A conformal image of the disc, of degree 11 and with twofold symmetry

The region is the image of |z| < 1 under f = z + z³/3 + 3z⁵/20 + 3z⁷/28 + z⁹/12 + 3z¹¹/44. Bound the lowest eigenvalue λ of the continuum −∇² with a hard wall.

Bounds are rounded outwards (lower ones down, upper ones up). Gaps and percentages come from the printed bounds.

Here f′ = 1 + z² + 3z⁴/4 + 3z⁶/4 + 3z⁸/4 + 3z¹⁰/4. As (1 − z²)f′ = 1 − z⁴/4 − 3z¹²/4 has a positive real part, f is close-to-convex and so one-to-one (Kaplan). Pulled back to the disc, with z = r exp(iθ), the problem is −∇²ψ = λ|f′|²ψ. The area is π(1 + 1/3 + 9/80 + 9/112 + 1/16 + 9/176) ≤ 1.63983π, so with j = 2.4048255…, Faber–Krahn gives λ ≥ j²/1.63983 ≥ 3.526. The trial state 1 − r² gives λ ≤ 1/(1/6 + 1/60 + 3/1120 + 1/896 + 1/1760 + 3/9152) ≤ 5.319. The torsion function solves −∇²w₁ = |f′|² term by term:

source | term of w₁ | ∫source×w₁/π
1 | (1 − r²)/4 | 0.155660
r⁴ | (1 − r⁶)/36 | 0.028043
9r⁸/16 | 9(1 − r¹⁰)/1600 | 0.006580
9r¹²/16 | 9(1 − r¹⁴)/3136 | 0.003620
9r¹⁶/16 | (1 − r¹⁸)/576 | 0.002295
9r²⁰/16 | 9(1 − r²²)/7744 | 0.001586
2r² × cos 2θ | (r² − r⁴)/6 × cos 2θ | 0.021482
3r⁶/2 × cos 2θ | (r² − r⁸)/40 × cos 2θ | 0.006840
9r¹⁰/8 × cos 2θ | 9(r² − r¹²)/1120 × cos 2θ | 0.002854
9r¹⁴/8 × cos 2θ | (r² − r¹⁶)/224 × cos 2θ | 0.001823
9r¹⁸/8 × cos 2θ | (r² − r²⁰)/352 × cos 2θ | 0.001267
3r⁴/2 × cos 4θ | 3(r⁴ − r⁶)/40 × cos 4θ | 0.003668
3r⁸/2 × cos 4θ | (r⁴ − r¹⁰)/56 × cos 4θ | 0.002053
9r¹²/8 × cos 4θ | (r⁴ − r¹⁴)/160 × cos 4θ | 0.000987
9r¹⁶/8 × cos 4θ | 9(r⁴ − r¹⁸)/2464 × cos 4θ | 0.000688
3r⁶/2 × cos 6θ | 3(r⁶ − r⁸)/56 × cos 6θ | 0.001392
3r¹⁰/2 × cos 6θ | (r⁶ − r¹²)/72 × cos 6θ | 0.000888
9r¹⁴/8 × cos 6θ | 9(r⁶ − r¹⁶)/1760 × cos 6θ | 0.000462
3r⁸/2 × cos 8θ | (r⁸ − r¹⁰)/24 × cos 8θ | 0.000584
3r¹²/2 × cos 8θ | (r⁸ − r¹⁴)/88 × cos 8θ | 0.000403
3r¹⁰/2 × cos 10θ | 3(r¹⁰ − r¹²)/88 × cos 10θ | 0.000194

The last column adds up to m₁ ≤ 0.24337. The disc with the same torsional rigidity πm₁ has a lower level (Kohler-Jobin), so λ ≥ j²/√(8m₁) ≥ 4.1446. Iterate −∇²wₙ₊₁ = |f′|²wₙ exactly, with mₙ = ∫|f′|²wₙ/π and m₀ = area/π. Then wₙ has the energy m₂ₙ₋₁/m₂ₙ, an upper bound, and the variance m₂ₙ₋₂/m₂ₙ − (m₂ₙ₋₁/m₂ₙ)². From below, Payne–Rayner's (∫ψ)² ≥ (4π/λ)∫ψ² gives λ²ⁿ⁺¹ ≥ 4/m₂ₙ, and Temple can use λ₂ ≥ 7.05, twice Faber–Krahn's bound (Krahn–Szegő).

n | m₂ₙ₋₁ | m₂ₙ | variance | Payne–Rayner | Temple | upper | Temple's gap/upper | time so far
1 | 0.2433667 | 0.04797619 | 8.448 | 4.3686 | 0.800 | 5.0727 | 84% | 6 ms
2 | 0.009796201 | 0.002017481 | 0.203 | 4.5650 | 4.763 | 4.856 | 1.9% | 40 ms
3 | 0.0004166596 | 8.614065×10⁻⁵ | 0.025 | 4.6418 | 4.825 | 4.837 | 0.25% | 0.2 s

The best mixtures of the first two, three and four iterates put λ in [4.785, 4.843], [4.8318, 4.8338] and [4.833653, 4.833662]. Against the last upper bound, Faber–Krahn is 27% too low, and Kohler-Jobin 14%.